Ground-state positivity for a compass model on a triangle with a tail

Each site has a spin ½ with Pauli matrices X, Y, Z, and a string is a product of these. Without a trial state, bound ⟨O⟩ from below in every ground state, for
  (a) H = −Z₁Z₂ − X₁X₃ − Y₂Y₃ − Z₃Z₄
    O = X₁X₃
  (b) H = −2Y₁Y₂ − Z₁Z₃ − X₂X₃ − 2Y₃Y₄
    O = Y₁Y₂
  (c) H = Z₁Z₂ + X₁X₃ + Y₂Y₃ + Z₃Z₄
    O = −Z₁Z₂
  (d) H = X₁X₂ + 3Z₁Z₃ + 3Y₂Y₃ + 2X₃X₄
    O = −X₃X₄

Lower bounds are rounded down. Percentages come from the rounded numbers as printed.

(a) No operator A can lower a ground state's energy E₀, so ⟨A†[H, A]⟩ = ⟨A†(H − E₀)A⟩ ≥ 0. Write Re for the Hermitian part. Squares have nonnegative means in any state. A commutator with H has mean 0 in any eigenstate. Take
  A₁ = 8Z₁Z₂ − 3iY₁Z₂X₃ + 3iZ₁X₂Y₃
    [H, A₁] = 6X₁X₃ + 6Y₂Y₃ + 16iY₁Z₂X₃ − 12Z₁Z₂ − 16iZ₁X₂Y₃ − 6Y₁Z₂Y₃Z₄ − 6Z₁X₂X₃Z₄
    Re(A₁†[H, A₁]) = −192 + 36Z₁Z₂ + 164X₁X₃ + 164Y₂Y₃ + 36Z₃Z₄
  A₂ = 6 − 6Z₁Z₂ − 3Y₂Y₃ − 2iX₁Y₂Z₃ + 3iX₁Y₃Z₄
    A₂†A₂ = 94 − 72Z₁Z₂ − 36Y₂Y₃ + 36Y₁Z₂Y₃Z₄ − 12X₁X₃
  i[H, Y₁Z₂X₃]/2 = −X₁X₃ + Z₁Z₂ + Y₁Z₂Y₃Z₄, whose mean is 0
  i[H, X₁Y₂Z₃]/2 = −Y₂Y₃ + X₁X₃, whose mean is 0
  i[H, X₁Y₃Z₄]/2 = Y₁Z₂Y₃Z₄ + Z₃Z₄ − X₁X₃, whose mean is 0
Let W = 3Re(A₁†[H, A₁]) + 2A₂†A₂ + 36(i[H, Y₁Z₂X₃]/2) + 419(i[H, X₁Y₂Z₃]/2) − 108(i[H, X₁Y₃Z₄]/2), and compare it with O term by term:
operator | coefficient in W | in 959·O
X₁X₃ | 3·164 + 2·(−12) + 36·(−1) + 419 − 108·(−1) = 959 | 959
Z₁Z₂ | 3·36 + 2·(−72) + 36 = 0 | 0
Y₂Y₃ | 3·164 + 2·(−36) + 419·(−1) = 1 | 0
Z₃Z₄ | 3·36 − 108 = 0 | 0
Y₁Z₂Y₃Z₄ | 2·36 + 36 − 108 = 0 | 0
1 | 3·(−192) + 2·94 = −388 | 0
So 959·O = W + 388 − Y₂Y₃. As ⟨W⟩ ≥ 0 and no string's mean exceeds 1 in size, ⟨O⟩ ≥ (388 − 1)/959 = 387/959 ≥ 0.4035.

Numerically (uncertified) the least mean is 0.408, of which the bound proves 99%.

(b) Take
  A₁ = 6Z₁ + 5iX₁Y₂
    [H, A₁] = −24iX₁Y₂ − 20Z₁ + 10Y₁Y₂Z₃ + 10X₁Z₂X₃
    Re(A₁†[H, A₁]) = −240 + 244Y₁Y₂ + 50Z₁Z₃ + 50X₂X₃
  A₂ = 5 − 4Y₁Y₂ − 2Z₁Z₃ − 2X₂X₃
    A₂² = 49 − 40Y₁Y₂ − 20Z₁Z₃ − 20X₂X₃
Let W = 2Re(A₁†[H, A₁]) + 5A₂²:
operator | in W | in 288·O
Y₁Y₂ | 2·244 + 5·(−40) = 288 | 288
Z₁Z₃ | 2·50 + 5·(−20) = 0 | 0
X₂X₃ | 2·50 + 5·(−20) = 0 | 0
1 | 2·(−240) + 5·49 = −235 | 0
So 288·O = W + 235. As ⟨W⟩ ≥ 0, ⟨O⟩ ≥ 235/288 ≥ 0.8159.

Numerically the least mean is 0.943, of which the bound proves 87%.

(c) Take
  A₁ = 9Y₂ + 5iZ₁X₂
    [H, A₁] = −18iZ₁X₂ − 10Y₂ + 10Y₁X₂X₃ + 10Z₁Z₂Y₃
    Re(A₁†[H, A₁]) = −180 − 212Z₁Z₂ − 50X₁X₃ − 50Y₂Y₃
  A₂ = 3 + 5Z₁Z₂ + 3iY₁Z₂X₃ − 3iZ₁X₂Y₃
    A₂†A₂ = 52 + 30Z₁Z₂ + 30X₁X₃ + 30Y₂Y₃
Let W = 3Re(A₁†[H, A₁]) + 5A₂†A₂:
operator | in W | in 486·O
Z₁Z₂ | 3·(−212) + 5·30 = −486 | −486
X₁X₃ | 3·(−50) + 5·30 = 0 | 0
Y₂Y₃ | 3·(−50) + 5·30 = 0 | 0
1 | 3·(−180) + 5·52 = −280 | 0
So 486·O = W + 280. Thus ⟨O⟩ ≥ 140/243 ≥ 0.5761.

Numerically the least mean is 0.816, of which the bound proves 71%.

(d) Take
  A₁ = 5Z₄ + 2iX₃Y₄
    [H, A₁] = −12Z₁Y₃Y₄ + 12Y₂Z₃Y₄ − 20iX₃Y₄ − 8Z₄
    Re(A₁†[H, A₁]) = −80 − 24Z₁Z₃ − 24Y₂Y₃ − 116X₃X₄
  A₂ = 10 + 5X₃X₄ + 6Z₁Z₃ + 6Y₂Y₃
    A₂² = 197 + 100X₃X₄ + 120Z₁Z₃ + 120Y₂Y₃
Let W = 5Re(A₁†[H, A₁]) + A₂²:
operator | in W | in 480·O
X₃X₄ | 5·(−116) + 100 = −480 | −480
Z₁Z₃ | 5·(−24) + 120 = 0 | 0
Y₂Y₃ | 5·(−24) + 120 = 0 | 0
1 | 5·(−80) + 197 = −203 | 0
So 480·O = W + 203. Thus ⟨O⟩ ≥ 203/480 ≥ 0.4229.

Numerically the least mean is 0.577, of which the bound proves 73%.